Testing eleven moments of five fermion modes

The c are fermion operators, and n = c†c. Does any state have these means?
  (a) ⟨n₁⟩ = 0.36, ⟨n₃⟩ = 0.26, ⟨n₄⟩ = 0.32, ⟨n₅⟩ = 0.6, ⟨n₁n₂⟩ = 0.18, ⟨n₁n₅⟩ = 0.18, ⟨n₃n₄⟩ = 0.22, ⟨n₃c†₁c₂⟩ = 0, ⟨n₃c†₁c₅⟩ = 0, ⟨n₄c†₁c₂⟩ = −0.2, ⟨n₄c†₁c₅⟩ = 0
  (b) ⟨n₁⟩ = 0.8, ⟨n₃⟩ = 0.86, ⟨n₄⟩ = 0.38, ⟨n₅⟩ = 1, ⟨n₁n₂⟩ = 0.56, ⟨n₁n₅⟩ = 0.36, ⟨n₃n₄⟩ = 0, ⟨n₃c†₁c₂⟩ = −0.02, ⟨n₃c†₁c₅⟩ = 0.2, ⟨n₄c†₁c₂⟩ = −0.22, ⟨n₄c†₁c₅⟩ = 0.36
  (c) ⟨n₁⟩ = 0.6, ⟨n₃⟩ = 0.8, ⟨n₄⟩ = 0.6, ⟨n₅⟩ = 0.08, ⟨n₁n₂⟩ = 0.52, ⟨n₁n₅⟩ = 0.04, ⟨n₃n₄⟩ = 0.4, ⟨n₃c†₁c₂⟩ = 0.12, ⟨n₃c†₁c₅⟩ = 0, ⟨n₄c†₁c₂⟩ = 0.12, ⟨n₄c†₁c₅⟩ = 0.08
  (d) ⟨n₁⟩ = 0.95, ⟨n₃⟩ = 0.55, ⟨n₄⟩ = 0.2, ⟨n₅⟩ = 0.9, ⟨n₁n₂⟩ = 0.25, ⟨n₁n₅⟩ = 0.85, ⟨n₃n₄⟩ = 0.05, ⟨n₃c†₁c₂⟩ = 0, ⟨n₃c†₁c₅⟩ = 0, ⟨n₄c†₁c₂⟩ = −0.3, ⟨n₄c†₁c₅⟩ = −0.1

(a) For A = x₁·c†₁c₅ + x₂·c†₂c₁ + x₃·n₃ + x₄·n₄ with real x, every state has ⟨A†A⟩ = xᵀMx ≥ 0 (the G condition). Here Mᵢⱼ is the real part of ⟨Oᵢ†Oⱼ⟩, for the operators O in A. The given means are real, so the adjoint of each operator has the same mean:
  M₁₁ = ⟨n₅⟩ − ⟨n₁n₅⟩; M₁₂ = 0; M₁₃ = ⟨n₃c†₁c₅⟩; M₁₄ = ⟨n₄c†₁c₅⟩
  M₂₂ = ⟨n₁⟩ − ⟨n₁n₂⟩; M₂₃ = ⟨n₃c†₁c₂⟩; M₂₄ = ⟨n₄c†₁c₂⟩
  M₃₃ = ⟨n₃⟩; M₃₄ = ⟨n₃n₄⟩
  M₄₄ = ⟨n₄⟩
With the given numbers, M = [[0.42, 0, 0, 0], [0, 0.18, 0, −0.2], [0, 0, 0.26, 0.22], [0, −0.2, 0.22, 0.32]]. No principal 2 × 2 minor is negative. Completing squares,
  50xᵀMx = 21x₁² + (1/9)(9x₂ − 10x₄)² + (11/36)(9x₃ + 4x₄)² − (47/4)x₃².

The squared forms are independent, so a negative coefficient makes xᵀMx negative for some x, and no state has these means. For example, A = −n₃ + n₄ + c†₂c₁ demands ⟨n₁⟩ + ⟨n₃⟩ + ⟨n₄⟩ − ⟨n₁n₂⟩ − 2⟨n₃n₄⟩ − 2⟨n₃c†₁c₂⟩ + 2⟨n₄c†₁c₂⟩ ≥ 0, but 0.36 + 0.26 + 0.32 − 0.18 − 2·0.22 + 2·(−0.2) = −0.08.

(b) With the given numbers, M = [[0.64, 0, 0.2, 0.36], [0, 0.24, −0.02, −0.22], [0.2, −0.02, 0.86, 0], [0.36, −0.22, 0, 0.38]]. Completing squares,
  50xᵀMx = (1/12)(12x₂ − x₃ − 11x₄)² + (1/8)(16x₁ + 5x₃ + 9x₄)² + (1/22920)(955x₃ − 157x₄)² − (2181/955)x₄².

No state has these means: A = −2n₄ + c†₁c₅ − 2c†₂c₁ demands 4⟨n₁⟩ + 4⟨n₄⟩ + ⟨n₅⟩ − 4⟨n₁n₂⟩ − ⟨n₁n₅⟩ + 8⟨n₄c†₁c₂⟩ − 4⟨n₄c†₁c₅⟩ ≥ 0, but 4·0.8 + 4·0.38 + 1 − 4·0.56 − 0.36 + 8·(−0.22) − 4·0.36 = −0.08.

(c) With the given numbers, M = [[0.04, 0, 0, 0.08], [0, 0.08, 0.12, 0.12], [0, 0.12, 0.8, 0.4], [0.08, 0.12, 0.4, 0.6]]. Completing squares,
  25xᵀMx = (x₁ + 2x₄)² + (1/2)(2x₂ + 3x₃ + 3x₄)² + (1/26)(11x₃ + 13x₄)² + (141/13)x₃².

No square has a negative coefficient, which proves nothing by itself. But the means are those of 3|11100⟩ − 2|11010⟩ + |10110⟩ + |10101⟩ + 3|01110⟩ − |01011⟩ (created in the order of the modes), of squared norm 25.

(d) With the given numbers, M = [[0.05, 0, 0, −0.1], [0, 0.7, 0, −0.3], [0, 0, 0.55, 0.05], [−0.1, −0.3, 0.05, 0.2]]. Completing squares,
  20xᵀMx = (x₁ − 2x₄)² + (2/7)(7x₂ − 3x₄)² + (1/11)(11x₃ + x₄)² − (205/77)x₄².

No state has these means: A = 2n₄ + 2c†₁c₅ + c†₂c₁ demands ⟨n₁⟩ + 4⟨n₄⟩ + 4⟨n₅⟩ − ⟨n₁n₂⟩ − 4⟨n₁n₅⟩ + 4⟨n₄c†₁c₂⟩ + 8⟨n₄c†₁c₅⟩ ≥ 0, but 0.95 + 4·0.2 + 4·0.9 − 0.25 − 4·0.85 + 4·(−0.3) + 8·(−0.1) = −0.3.